Boundary terms in a cluster bound for the infinite-U Hubbard model on the two-leg ladder at n = 5/6

Spin-½ electrons move on an infinite one-dimensional lattice with sites A and B in each cell, and the operators c are projected so that no site is doubly occupied. Each cell's bonds, with the far end's cell offset in brackets, are of two types:
  α (legs): A–A(1), B–B(1), with t = 1
  β (rungs): A–B, with t = 0.5
Each site has three bonds.

  H = −Σ_bonds t T_ij,

with T_ij = Σ_σ (c†_iσ c_jσ + h.c.) and n_i = n_i↑ + n_i↓. There are n = 5/6 electrons per site, or 5/3 per cell, and e is the ground-state energy per site.

Take the cluster A0 B0 A1 B1 A2 B2 A3 B3, with sites numbered 1 to 8 in that order. Sites are named by position, so B1 is site B of cell 1. Which equalities between the means of equivalent operators raise its lower bound on e most, once the weights of H's own terms are optimized?

Bounds are rounded outwards (lower ones down, upper ones up). Gaps and percentages come from the printed numbers.

Averaging a ground state over the lattice's symmetries keeps its energy and gives equivalent terms equal means. All sites are equivalent. So if a cluster operator h has the same total coefficient, for each type of term, as one cell of H − μ Σ n_i, then 2e − (5/3)μ = ⟨h⟩, which is at least the lowest level λ of h over all sectors of particle number and Sᶻ. Each bound has its own best μ, and a cluster's means refer to a mixture of the lowest states of h with the right density. The cluster has the bonds α 13 24 35 46 57 68, β 12 34 56 78. Equal weights give
  h = −(1/3)(T_13 + T_24 + T_35 + T_46 + T_57 + T_68) − 0.125(T_12 + T_34 + T_56 + T_78) − μ[0.25(n_1 + n_2 + n_3 + n_4 + n_5 + n_6 + n_7 + n_8)],
and e ≥ −0.41190 at μ ≈ 1.91. The largest sector has 560 states. Some of the means that should agree are (uncertified)
  T_13 0.300, T_35 0.449;
  T_12 0.157, T_34 0.342;
  n_1 0.902, n_3 0.764.
The optimized weights, at μ = 1.78, round to
  h = −1.01(T_13 + T_24 + T_57 + T_68)/4 − 0.99(T_35 + T_46)/2 − 0.12(T_12 + T_78)/2 − 0.38(T_34 + T_56)/2 − 0.66(n_1 + n_2 + n_7 + n_8)/4 − 2.9(n_3 + n_4 + n_5 + n_6)/4.
With 0, 1, 2, … electrons the lowest levels are about 0.00, −1.46, −2.63, −3.15, −3.51, −3.67, −3.744, −3.742, −3.56. The proved minimum gives e ≥ [−3.74351 + 1.78 × 5/3]/2 ≥ −0.38843. A separate certificate, not shown, has less rounded coefficients, and its own minimum over all particle numbers gives −0.38794.

Upper bounds come from trial states. Uncorrelated sites, filled at random, have energy 0. A Fermi sea with one fixed spin direction on each site (a net spin of 0.42 per site) gives e ≤ −0.35899. Matrix-product states of bond dimension 16, 40 and 100 give e ≤ −0.35893, −0.35938 and −0.35968. A gap is the distance from a lower bound to −0.35968, relative to the energy 0.35968 gained over the uncorrelated sites.

If operators F and G are equivalent in the lattice, a multiple of F − G may be added to h, and the best one forces ⟨F⟩ = ⟨G⟩. Below, operators are averaged over the permutations generated by (1 2)(3 4)(5 6)(7 8) and (1 7)(2 8)(3 5)(4 6). We write S_i for the spin at i and S_ij = ½ c†_i σ c_j + h.c. (σ being the Pauli matrices). For the five types of operator whose means disagree most, among simple ones on up to three orbitals, imposing just the most violated relation gives
  S_1·S_4 − S_3·S_6, with mean 0.060: e ≥ −0.38704;
  T_36 − T_14, with mean 0.051: e ≥ −0.38729;
  n_3 S_5·S_8 − n_1 S_3·S_6, with mean 0.051: e ≥ −0.38709;
  n_3 T_45 − n_1 T_23, with mean 0.049: e ≥ −0.38724;
  n_1 T_36 − n_3 T_58, with mean 0.048: e ≥ −0.38727.
Each step below makes such trials and keeps the best, reoptimizing all coefficients. An arrow is a translation, and ~ another symmetry.
step | F | G | their sites | ⟨F⟩, ⟨G⟩ before | both after | lower bound | its rise as a share of the starting gap
1 | S_1·S_4 | S_3·S_6 | A0 B1 → A1 B2 | 0.149, 0.089 | 0.105 | −0.38704 | 3.2%
2 | n_1 S_2·S_4 | n_3 S_4·S_6 | A0 B0 B1 → A1 B1 B2 | 0.095, 0.052 | 0.074 | −0.38661 | 1.5%
3 | n_1 S_4·S_6 | n_3 S_6·S_8 | A0 B1 B2 → A1 B2 B3 | 0.080, 0.065 | 0.070 | −0.38600 | 2.2%
4 | n_3 T_45 | n_1 T_23 | A1 B1 A2 → A0 B0 A1 | −0.168, −0.184 | −0.175 | −0.38592 | 0.3%
5 | n_1 S_2·S_3 | n_3 S_1·S_4 | A0 B0 A1 ~ A1 A0 B1 | 0.104, 0.087 | 0.085 | −0.38552 | 1.4%
6 | S_3·S_48 | S_1·S_26 | A1 B1 B3 → A0 B0 B2 | −0.025, −0.037 | −0.020 | −0.38526 | 0.9%
7 | n_1 S_4·S_5 | n_3 S_6·S_7 | A0 B1 A2 → A1 B2 A3 | 0.078, 0.072 | 0.078 | −0.38493 | 1.2%
8 | S_3·S_46 | S_3·S_24 | A1 B1 B2 ~ A1 B0 B1 | 0.028, 0.023 | 0.025 | −0.38486 | 0.2%
9 | S_1·S_23 | S_3·S_14 | A0 B0 A1 ~ A1 A0 B1 | −0.064, −0.067 | −0.065 | −0.38478 | 0.3%
10 | S_3·S_25 | S_3·S_16 | A1 B0 A2 ~ A1 A0 B2 | 0.040, 0.036 | 0.038 | −0.38465 | 0.5%
11 | S_1·S_35 | S_3·S_57 | A0 A1 A2 → A1 A2 A3 | 0.017, 0.013 | 0.014 | −0.38457 | 0.3%
12 | S_1·S_34 | S_3·S_12 | A0 A1 B1 ~ A1 A0 B0 | 0.028, 0.025 | 0.027 | −0.38444 | 0.5%

At step 7 the largest mismatch, 0.012 between S_1·S_56 and S_3·S_78, would have gained 0.00002, against 0.00033 for the one kept.

Optimizing the weights of H's terms imposes 3 relations and gives −0.38794. Whole families add to that:
family | more relations | lower bound | share of that gap closed
+ S_k·S_ij | 14 | −0.38486 | 11%
+ n_k S_i·S_j | 14 | −0.38527 | 9.4%
+ S_i·S_j | 3 | −0.38674 | 4.2%
+ n_k T_ij | 14 | −0.38675 | 4.2%
+ T_ij | 1 | −0.38729 | 2.3%
+ n_i n_j | 3 | −0.38786 | 0.3%
+ n_k n_i n_j | 4 | −0.38786 | 0.3%
+ the families on up to two orbitals together | 7 | −0.38667 | 4.5%
+ the families on up to three orbitals together | 53 | −0.38410 | 14%
The single families' largest mismatches at the optimized weights are S_3·S_24 0.060 against S_3·S_46 0.027; n_3 S_5·S_8 0.117 against n_1 S_3·S_6 0.066; S_1·S_4 0.149 against S_3·S_6 0.089; n_3 T_45 −0.168 against n_1 T_23 −0.217; T_36 −0.159 against T_14 −0.210; n_1 n_2 0.681 against n_3 n_4 0.679; n_1 n_2 n_3 0.531 against n_3 n_4 n_5 0.529.
The last row took 4 s from a warm start, and the twelve chosen relations reach 91% of its gain over their starting point.

The gap 0.02442 of the best bound splits among the terms of H by the difference of their uncertified means:
term | coefficient per site | mean in the bound | in the best trial state | part of the gap
T_ij on α bonds | −1 | 0.3243 | 0.2895 | 0.0348
T_ij on β bonds | −0.25 | 0.2393 | 0.2807 | −0.0104

Result: −0.38410 ≤ e ≤ −0.35968, a gap of 6.8%. The lower bound comes from adding the families on up to three orbitals together, by a separate certificate that is not shown.